4-state Potts model on the lattice of corner-sharing octahedra, with J₁, J₂ and J₂′

The infinite lattice of corner-sharing octahedra consists of the integer points (x, y, z) with exactly one odd coordinate, with metric R² = x² + y² + z². Each site has one of 4 colours s, and H = Σ J δ(sᵢ, sⱼ), counting each pair once, with couplings labelled by symmetry class.

class | R² | example | pairs per site
1 | 2 | (1,0,0) to (0,1,0) | 4
2 | 4 | (0,1,0) to (2,1,0), ends share 2 class-1 neighbours | 2
2′ | 4 | (−1,0,0) to (1,0,0), ends share 4 class-1 neighbours | 1

Bound the ground-state energy per site, E₀, for (J₁, J₂, J₂′) = (−2, 1, 1), (2, 1, 1), (4, −1, 1) and (10, 5, 11).

With spatial averages P = ⟨δ(sᵢ, sⱼ)⟩, the energy per site is E = 4J₁P₁ + 2J₂P₂ + J₂′P₂′. An inequality that holds in every state of a small cluster can be averaged over all the cluster's symmetry images. That makes it a linear constraint on these moments in any configuration, periodic or not. Below, a, b, c, … are the values on a cluster's sites, in order, and brackets give the classes of their pairs. Each step adds a constraint that the last optimum violates, and minimizes E again. The steps were picked from a wider search, with the final certificate known.

For (−2, 1, 1), E = −8P₁ + 2P₂ + P₂′. Term by term, E ≥ −8 at the moments (P₁, P₂, P₂′) = (1, 0, 0).
On the right triangle a (1,0,0), b (0,1,0), c (2,1,0) [ab, ac in class 1; bc in 2], weights −1, 1, 1 give ⟨Σ N²⟩ = 3 − 4P₁ + 2P₂ ≥ 1, or L₁ = 1 − 2P₁ + P₂ ≥ 0. Here N is the total weight of the sites of one colour, and 4 integers with a given sum have the least Σ N² when as equal as possible. It was −1 at the last optimum; now linear programming gives E ≥ −6 at (1, 1, 0).
On the right triangle a (−1,0,0), b (1,0,0), c (0,1,0) [ac, bc in 1; ab in 2′], weights 1, 1, −1 give ⟨Σ N²⟩ = 3 − 4P₁ + 2P₂′ ≥ 1, or L₂ = 1 − 2P₁ + P₂′ ≥ 0. It was −1; now E ≥ −5 at (1, 1, 1).
The certificate is E + 5 = 2L₁ + L₂ + 2(1 − P₁), in which no term is negative. From above, a search of periodic cells suggests colour 1 everywhere. Per cell 12 of 12, 6 of 6 and 3 of 3 pairs are alike, which matches the optimum, so E₀ = −5.
Relative to the ordering energy (a uniformly random configuration’s energy minus this one’s), −5/4 + 5 = 15/4, the gap went 80%, 27%, 0, and dropping one constraint reopens it to 53% (L₁) or 27% (L₂). For general couplings the multipliers are 2J₂ on L₁, J₂′ on L₂ and −4J₁ − 4J₂ − 2J₂′ on (1 − P₁). Varying J₂ alone, the proof holds for 0 ≤ J₂ ≤ 3/2.

For (2, 1, 1), E = 8P₁ + 2P₂ + P₂′. With L₁ and L₂, E ≥ 0 at (0, 0, 0).
On a (0,−1,0), b (−1,0,0), c (1,0,0), d (0,1,0), e (0,0,1) [ab, ac, ae, bd, be, cd, ce, de in 1; ad, bc in 2′], unit weights give ⟨Σ N²⟩ = 5 + 16P₁ + 4P₂′ ≥ 4+1+1+1, or L₃ = −1 + 8P₁ + 2P₂′ ≥ 0. It was −1; now E ≥ 1/2 at (0, 0, 1/2).
On the regular octahedron a (0,0,−1), b (0,−1,0), c (−1,0,0), d (1,0,0), e (0,1,0), f (0,0,1) [ab, ac, ad, ae, bc, bd, bf, ce, cf, de, df, ef in 1; af, be, cd in 2′], unit weights give ⟨Σ N²⟩ = 6 + 24P₁ + 6P₂′ ≥ 4+4+1+1, or L₄ = −2 + 12P₁ + 3P₂′ ≥ 0. It was −1/2; now E ≥ 2/3 at (0, 0, 2/3).
The certificate is E − 2/3 = (1/3)L₄ + 4P₁ + 2P₂. Take colour 1 at (1,0,−2), (2,1,0), (0,0,1), (1,2,2), (2,0,3), (0,1,4); colour 2 at (0,1,0), (0,3,0), (1,0,2), (3,0,2), (0,2,3), (0,0,5); colour 3 at (0,1,−2), (1,0,0), (3,0,0), (0,2,1), (2,1,2), (0,0,3); otherwise colour 4, with periods (4,0,0), (0,4,0), (2,2,4) (24-site cell). Per cell 0 of 96, 0 of 48 and 16 of 24 pairs are alike, which matches the optimum, so E₀ = 2/3.
Relative to the ordering energy, 11/4 − 2/3 = 25/12, the gap went 32%, 8.0%, 0, and dropping one constraint reopens it to 8.0% (L₄). The simpler choice of colour 1 at (2,1,0), (0,0,1), (1,2,2), (0,1,4); colour 2 at (1,0,0), (0,1,2), (0,3,2), (0,0,5); colour 3 at (0,1,0), (0,3,0), (0,2,3), (1,0,4); otherwise colour 4, with periods (2,0,2), (0,4,0), (−2,2,4) (18-site cell) has moments (1/12, 0, 1/3), so the certificate's nonzero term is P₁ = 1/12, and it lies 4·(1/12) = 1/3 above the lower bound.

For (4, −1, 1), E = 16P₁ − 2P₂ + P₂′. With L₁ to L₄, E ≥ −4/3 at (0, 1, 2/3).
The certificate is E + 4/3 = (1/3)L₄ + 12P₁ + 2(1 − P₂). Take colour 1 at (0,0,1); colour 2 at (0,0,3); colour 3 at (0,1,0), (0,1,2); otherwise colour 4, with periods (2,0,0), (0,2,0), (0,0,4) (6-site cell). Per cell 0 of 24, 12 of 12 and 4 of 6 pairs are alike, which matches the optimum, so E₀ = −4/3.
Relative to the ordering energy, 15/4 + 4/3 = 61/12, dropping one constraint reopens the gap to 3.3% (L₄). As P₂′ = 2/3 + (1/3)L₄ − 4P₁, any configuration within ε of E₀ has 2/3 − (1/3)ε ≤ P₂′ ≤ 2/3 + ε.

For (10, 5, 11), E = 40P₁ + 10P₂ + 11P₂′. With L₁ to L₄, E ≥ 20/3 at (1/6, 0, 0).
The certificate is E − 20/3 = (10/3)L₄ + 10P₂ + P₂′. Take colour 1 at (1,0,2); colour 2 at (0,0,1); colour 3 at (0,1,2), (0,0,3); otherwise colour 4, with periods (2,2,0), (2,0,2), (0,2,2) (6-site cell). Per cell 4 of 24, 0 of 12 and 0 of 6 pairs are alike, which matches the optimum, so E₀ = 20/3.
Relative to the ordering energy, 61/4 − 20/3 = 103/12, dropping one constraint reopens the gap to 19% (L₄). In this structure (0,0,3) and its periodic copies can each change at no cost, and no two share a term, so the residual entropy is at least (1/6) ln 2 per site.

The searches whose results were kept took 0.2 s.